Order of two Bloch levels at Γ in a rhombohedral lattice with space group R3̄m

A particle in the infinite continuum has H = −∇² + V, with

V = 0.3 C₁ + 0.3 C₂ − 0.2 C₃
C₁ = cos(x + z) + cos(y − z) + cos(x − y − z)
C₂ = cos(2x − y) + cos(x − 2y) + cos(x + y)
C₃ = cos(x − 2z) + cos(y + 2z) + cos(x − y + 2z)

The coordinates are the phases bᵢ·r of the conventional cell's reciprocal basis, so ∇² = ∂x² + ∂x∂y + ∂y² + 0.75∂z², with energies in units of ħ²b₁²/2m. Reciprocal vectors G = (h, j, l) have integer entries with j + l − h divisible by 3, and |G|² = h² + hj + j² + 0.75l².

At Bloch vector k = (0, 0, 0), sector A is even under (x, y, z) → (x − y, −y, −z), and odd under (−x + y, y, z). Sector B is even under (−x + y, y, z), and odd under (y, x, −z). Bound their lowest levels, E_A and E_B, and Δ = E_B − E_A.

Bounds are rounded outwards (lower ones down, upper ones up). Percentages and bounds on Δ come from the printed numbers.

Term by term V ≥ −(0.3×3 + 0.3×3 + 0.2×3) = −2.4, and subdividing the cell proves V ≥ v = −0.867.

Sector A has symmetrized waves of kinetic energy 1.75, 3, 3, …, of which 13 are needed.

function | kinetic energy t | mean square
f₁ = sin(x + z) + sin(x − y − z) | 1.75 | 1
f₂ = sin(2x − y) | 3 | 1/2
f₃ = sin(x − 2y) + sin(x + y) | 3 | 1
f₄ = sin(x − 2z) + sin(x − y + 2z) | 4 | 1
f₅ = sin(2x − z) + sin(2x − 2y + z) | 4.75 | 1
f₆ = sin(2x + 2z) + sin(2x − 2y − 2z) | 7 | 1
f₇ = sin(3x − 2y − z) + sin(3x − y + z) | 7.75 | 1
f₈ = sin(2x − 3y − z) + sin(2x + y + z) | 7.75 | 1
f₉ = sin 3x + sin(3x − 3y) | 9 | 1
f₁₀ = sin(2x − y) cos 3z | 9.75 | 1/4
f₁₁ = sin(x − 2y − 3z) + sin(x + y + 3z) | 9.75 | 1
f₁₂ = sin(3x − 2y + 2z) + sin(3x − y − 2z) | 10 | 1
f₁₃ = sin(4x − 2y) | 12 | 1/2

C₁f₁ = f₂ + (1/2) f₃ + (1/2) f₄ + (1/2) f₆
C₂f₁ = −(1/2) f₁ + (1/2) f₅ + (1/2) f₇ + (1/2) f₈
C₃f₁ = (1/2) f₁ + (1/2) f₅ + f₁₀ + (1/2) f₁₁
Vf₁ = −0.25 f₁ + 0.3 f₂ + 0.15 f₃ + 0.15 f₄ + 0.05 f₅ + 0.15 f₆ + 0.15 f₇ + 0.15 f₈ − 0.2 f₁₀ − 0.1 f₁₁
C₁f₂ = (1/2) f₁ + (1/2) f₅ + (1/2) f₇
C₂f₂ = (1/2) f₃ + (1/2) f₉ + (1/2) f₁₃
C₃f₂ = (1/2) f₄ + (1/2) f₆ + (1/2) f₁₂
Vf₂ = 0.15 f₁ + 0.15 f₃ − 0.1 f₄ + 0.15 f₅ − 0.1 f₆ + 0.15 f₇ + 0.15 f₉ − 0.1 f₁₂ + 0.15 f₁₃

So f₁ has energy θ = 1.75 − 0.25 = 1.5, and squared couplings (after normalization) w₂ = 0.3²/2 = 0.045, w₃ = 0.15² = 0.0225, w₄ = 0.15² = 0.0225, w₅ = 0.05² = 0.0025, w₆ = 0.15² = 0.0225, w₇ = 0.15² = 0.0225, w₈ = 0.15² = 0.0225, w₁₀ = 0.2²/4 = 0.01 and w₁₁ = 0.1² = 0.01. Orthogonal to f₁ and f₂, H ≥ t + v ≥ 3 − 0.867 = 2.133. So E = 1.417 is a lower bound if the Schur complement of H − E on f₁ and f₂ is nonnegative. Each other function lowers that by at most the product of its couplings over t + v − E, which leaves [[a, b], [b, c]], with
a = 0.083 − 0.0225/0.716 − 0.0225/1.716 − 0.0025/2.466 − 0.0225/4.716 − 0.045/5.466 − 0.02/7.466 ≥ 0.0217
c = 0.7915 − 0.0225/0.716 − 0.01/1.716 − 0.0225/2.466 − 0.01/4.716 − 0.0225/5.466 − 0.0225/6.716 − 0.01/7.716 − 0.01125/9.716 ≥ 0.733
|b| = |0.15 − 0.0225/0.716 + 0.015/1.716 − 0.0075/2.466 + 0.015/4.716 − 0.0225/5.466| ≤ 0.1234
As a > 0 and ac ≥ b², E_A ≥ 1.417. From above, f₁ + u f₂ has energy (1.5 + 0.3 u + 1.5 u²)/(1 + 0.5 u²), and u = −0.2 gives E_A ≤ 1.471.

Sector B starts at t = 1.75, 4, 4.75, …, of which eleven are needed.

function | t | mean square
g₁ = sin(x + z) − sin(y − z) − sin(x − y − z) | 1.75 | 3/2
g₂ = sin(x − 2z) − sin(y + 2z) − sin(x − y + 2z) | 4 | 3/2
g₃ = sin(2x − z) − sin(2y + z) − sin(2x − 2y + z) | 4.75 | 3/2
g₄ = sin 3z | 6.75 | 1/2
g₅ = sin(2x + 2z) − sin(2y − 2z) − sin(2x − 2y − 2z) | 7 | 3/2
g₆ = sin(3x − 2y − z) − sin(3x − y + z) + sin(2x − 3y − z) − sin(2x + y + z) − sin(x − 3y + z) + sin(x + 2y − z) | 7.75 | 3
g₇ = sin 3x − sin 3y − sin(3x − 3y) | 9 | 3/2
g₈ = [cos(2x − y) + cos(x − 2y) + cos(x + y)] sin 3z | 9.75 | 3/4
g₉ = sin(3x − 2y + 2z) − sin(3x − y − 2z) + sin(2x − 3y + 2z) − sin(2x + y − 2z) − sin(x − 3y − 2z) + sin(x + 2y + 2z) | 10 | 3
g₁₀ = sin(4x − 3y + z) − sin(4x − y − z) + sin(3x − 4y + z) − sin(3x + y − z) − sin(x − 4y − z) + sin(x + 3y + z) | 13.75 | 3
g₁₁ = sin(3x − 3z) − sin(3y + 3z) − sin(3x − 3y + 3z) | 15.75 | 3/2

C₁g₁ = −g₂ + (1/2) g₅
C₂g₁ = g₁ − g₃ − (1/2) g₆
C₃g₁ = −g₁ + (1/2) g₃ + (3/2) g₄ + g₈
Vg₁ = 0.5 g₁ − 0.3 g₂ − 0.4 g₃ − 0.3 g₄ + 0.15 g₅ − 0.15 g₆ − 0.2 g₈
C₁g₃ = (1/2) g₂ + (1/2) g₇ − (1/2) g₉
C₂g₃ = −g₁ + (1/2) g₆ − (1/2) g₁₀
C₃g₃ = (1/2) g₁ − (1/2) g₆ − g₈ + (1/2) g₁₁
Vg₃ = −0.4 g₁ + 0.15 g₂ + 0.25 g₆ + 0.15 g₇ + 0.2 g₈ − 0.15 g₉ − 0.15 g₁₀ − 0.1 g₁₁

Here θ = 1.75 + 0.5 = 2.25, and w₂ = 0.3² = 0.09, w₃ = 0.4² = 0.16, w₄ = 0.3²/3 = 0.03, w₅ = 0.15² = 0.0225, w₆ = 0.15²×2 = 0.045 and w₈ = 0.2²/2 = 0.02. Keeping g₁ and g₃, with E = 2.093 below 4 − 0.867:
a = 0.157 − 0.09/1.04 − 0.03/3.79 − 0.0225/4.04 − 0.045/4.79 − 0.02/6.79 ≥ 0.0446
c = 2.657 − 0.0225/1.04 − 0.125/4.79 − 0.0225/6.04 − 0.02/6.79 − 0.045/7.04 − 0.045/10.79 − 0.01/12.79 ≥ 2.5912
|b| = |−0.4 + 0.045/1.04 + 0.075/4.79 + 0.02/6.79| ≤ 0.3382
As a > 0 and ac ≥ b², E_B ≥ 2.093. From above, g₁ + u g₃ has energy (2.25 − 0.8 u + 4.75 u²)/(1 + u²), and u = 0.16 gives E_B ≤ 2.188.

So far 0.622 ≤ Δ ≤ 0.771, which already puts A lower. Now let P project on a sector's n functions of least kinetic energy, listed above or not. Ritz's upper bound ignores the rest. Schur's lower bound keeps the couplings to them, but lowers V to −0.867 among them. Aronszajn's lowers W = V + 0.867 ≥ 0 to WP(PWP)⁻¹PW, and also bounds the second level, which Temple's inequality needs.

sector | n | Ritz (upper) | Schur | Aronszajn | Temple | (upper − best lower)/splitting | time
A | 1 | 1.50 | 1.38 | 1.39 | 1.21 | 16% | 5 ms
A | 3 | 1.461 | 1.426 | 1.428 | 1.364 | 4.7% | 4 ms
A | 9 | 1.4378 | 1.4342 | 1.4343 | 1.4170 | 0.50% | 4 ms
A | 22 | 1.434667 | 1.434642 | 1.434642 | 1.434384 | 0.0036% | 6 ms
A | 50 | 1.43464447 | 1.43464430 | 1.43464430 | 1.43464137 | 2.4×10⁻⁵% | 13 ms
B | 1 | 2.25 | 2.05 | 2.07 | 1.87 | 26% | 4 ms
B | 3 | 2.153 | 2.129 | 2.130 | 2.100 | 3.3% | 3 ms
B | 7 | 2.1371 | 2.1335 | 2.1336 | 2.1249 | 0.50% | 4 ms
B | 16 | 2.134061 | 2.134048 | 2.134048 | 2.133962 | 0.0019% | 5 ms

Hence 0.69940353 ≤ Δ ≤ 0.69941670, and A is lower. Among all the levels at this k (uncertified), E_A is shared by bands 2 and 3 and E_B is band 7.

First-order perturbation theory gives Δ = 0.75. Second order gives 1.5 − 0.0675/1.25 − 0.0225/2.25 − 0.0025/3 − 0.0225/5.25 − 0.045/6 − 0.02/8 ≈ 1.42088 for A, which is provably too low, by about 2.0% of |Δ|. For B it gives 2.25 − 0.09/2.25 − 0.16/3 − 0.03/5 − 0.0225/5.25 − 0.045/6 − 0.02/8 ≈ 2.13638, which is provably too high, by about 0.33% of |Δ|.

Against E_A ≈ 1.434644, at n = 9 the Ritz value, 1.437710, is 0.003066 too high and the Schur bound, 1.434263, is 0.000381 too low. The omitted part of the state has mean kinetic energy 9.8 and mean potential 0.04 (uncertified), where the bound assumes −0.867. Giving every omitted function the least of their kinetic energies, 9, makes the Schur bound 1.433858, which multiplies its error by 2.1. Using the floor −2.4 instead makes the Schur bound 1.433366, which multiplies its error by 3.4.